Ground-state positivity for the Ising model in a tilted field on an open chain of three sites

Each site has a spin ½ with Pauli matrices X, Y, Z, and a string is a product of these. Without a trial state, bound ⟨O⟩ from below in every ground state, for
  (a) H = 3Z₁Z₂ + 3Z₂Z₃ − X₁ − 2X₂ − X₃ − Z₁ − Z₂ − Z₃
    O = X₂
  (b) H = 3Z₁Z₂ + 3Z₂Z₃ − 3X₁ − 3X₂ − 3X₃ − Z₁ − Z₂ − Z₃
    O = −Z₁Z₂
  (c) H = 2Z₁Z₂ + Z₂Z₃ − 2X₁ − 2X₂ − 2X₃ − Z₁ − 2Z₂ − Z₃
    O = X₃
  (d) H = Z₁Z₂ + Z₂Z₃ − 5X₁ − 5X₂ − 5X₃ − 2Z₁ − 2Z₂ − 2Z₃
    O = Z₃

Lower bounds are rounded down. Percentages come from the rounded numbers as printed.

(a) No operator A can lower a ground state's energy E₀, so ⟨A†[H, A]⟩ = ⟨A†(H − E₀)A⟩ ≥ 0. Write Re for the Hermitian part. Take
  A₁ = Y₂ + 4iZ₂
    [H, A₁] = −6iZ₁X₂ − 6iX₂Z₃ − 4iZ₂ − 16Y₂ + 2iX₂
    Re(A₁†[H, A₁]) = −32 − 6Z₁Z₂ − 6Z₂Z₃ + 68X₂ + 2Z₂
Let W = 7Re(A₁†[H, A₁]), and compare it with O term by term:
operator | coefficient in W | in 476·O
X₂ | 7·68 = 476 | 476
Z₁Z₂ | 7·(−6) = −42 | 0
Z₂Z₃ | 7·(−6) = −42 | 0
Z₂ | 7·2 = 14 | 0
1 | 7·(−32) = −224 | 0
So 476·O = W + 224 + 42Z₁Z₂ + 42Z₂Z₃ − 14Z₂. As ⟨W⟩ ≥ 0 and no string's mean exceeds 1 in size, ⟨O⟩ ≥ (224 − 42 − 42 − 14)/476 = 9/34 ≥ 0.2647.

Numerically (uncertified) the mean is 0.415, of which the bound proves 64%.

(b) Squares have nonnegative means in any state. A commutator with H has mean 0 in any eigenstate. Take
  A₁ = 7Y₁ + 3iX₁Z₂ + 6iZ₁ + iX₁
    [H, A₁] = −42iX₁Z₂ − 52Y₁ − 42iZ₁ − 18X₁Y₂ + 14iX₁
    Re(A₁†[H, A₁]) = −728 − 450Z₁Z₂ + 606X₁ + 54X₂ + 46Z₁ − 108Y₁Y₂
  A₂ = 8Z₁Z₂ + 5X₁ − X₂ − Z₂ − 8iY₁Z₂ − iZ₁Y₂
    A₂†A₂ = 156 − 16Z₁ − 128X₁ − 16X₂ + 6X₁X₂ − 10X₁Z₂ + 78Z₁Z₂ + 6Y₁Y₂ + 2Z₁X₂
  i[H, Y₁Z₂]/2 = 3X₁ + 3Z₁Z₂ − 3Y₁Y₂ − X₁Z₂, whose mean is 0
Let W = Re(A₁†[H, A₁]) + 3A₂†A₂ − 34(i[H, Y₁Z₂]/2):
operator | in W | in 318·O
Z₁Z₂ | −450 + 3·78 − 34·3 = −318 | −318
X₁ | 606 + 3·(−128) − 34·3 = 120 | 0
X₂ | 54 + 3·(−16) = 6 | 0
Z₁ | 46 + 3·(−16) = −2 | 0
Y₁Y₂ | −108 + 3·6 − 34·(−3) = 12 | 0
X₁X₂ | 3·6 = 18 | 0
X₁Z₂ | 3·(−10) − 34·(−1) = 4 | 0
Z₁X₂ | 3·2 = 6 | 0
1 | −728 + 3·156 = −260 | 0
So 318·O = W + 260 − 120X₁ − 6X₂ + 2Z₁ − 12Y₁Y₂ − 18X₁X₂ − 4X₁Z₂ − 6Z₁X₂. Thus ⟨O⟩ ≥ (260 − 120 − 6 − 2 − 12 − 18 − 4 − 6)/318 = 46/159 ≥ 0.2893.

Numerically the mean is 0.493, of which the bound proves 59%.

(c) Take
  A₁ = 3Z₃ − 2iY₃
    [H, A₁] = −4Z₂X₃ + 12iY₃ − 8Z₃ + 4X₃
    Re(A₁†[H, A₁]) = −48 − 8Z₂Z₃ + 52X₃ + 8Z₃
  A₂ = 2X₃ + 2Z₂Z₃ − Z₃ − 4iZ₂Y₃
    A₂†A₂ = 25 + 16Z₂Z₃ − 4Z₂ − 16X₃ + 8Z₂X₃
  i[H, Y₃]/2 = Z₂X₃ + 2Z₃ − X₃, whose mean is 0
Let W = 2Re(A₁†[H, A₁]) + A₂†A₂ − 8(i[H, Y₃]/2):
operator | in W | in 96·O
X₃ | 2·52 − 16 − 8·(−1) = 96 | 96
Z₂Z₃ | 2·(−8) + 16 = 0 | 0
Z₃ | 2·8 − 8·2 = 0 | 0
Z₂ | −4 | 0
Z₂X₃ | 8 − 8 = 0 | 0
1 | 2·(−48) + 25 = −71 | 0
So 96·O = W + 71 + 4Z₂. Thus ⟨O⟩ ≥ (71 − 4)/96 = 67/96 ≥ 0.6979.

Numerically the mean is 0.959, of which the bound proves 73%.

(d) Take
  A₁ = Y₃ + iZ₃
    [H, A₁] = −2iZ₂X₃ − 10iZ₃ − 10Y₃ + 4iX₃
    Re(A₁†[H, A₁]) = −20 + 20X₃ − 2Z₂Z₃ + 4Z₃
  A₂ = 1 + 4Z₂Z₃ − 2X₃ − 4iY₃
    A₂†A₂ = 37 + 8Z₂Z₃ − 4X₃ − 32Z₂X₃ − 16Z₃
  i[H, Y₃]/2 = Z₂X₃ + 5Z₃ − 2X₃, whose mean is 0
Let W = 4Re(A₁†[H, A₁]) + A₂†A₂ + 32(i[H, Y₃]/2):
operator | in W | in 160·O
Z₃ | 4·4 − 16 + 32·5 = 160 | 160
X₃ | 4·20 − 4 + 32·(−2) = 12 | 0
Z₂Z₃ | 4·(−2) + 8 = 0 | 0
Z₂X₃ | −32 + 32 = 0 | 0
1 | 4·(−20) + 37 = −43 | 0
So 160·O = W + 43 − 12X₃. Thus ⟨O⟩ ≥ (43 − 12)/160 = 31/160 ≥ 0.1937.

Numerically the mean is 0.324, of which the bound proves 60%.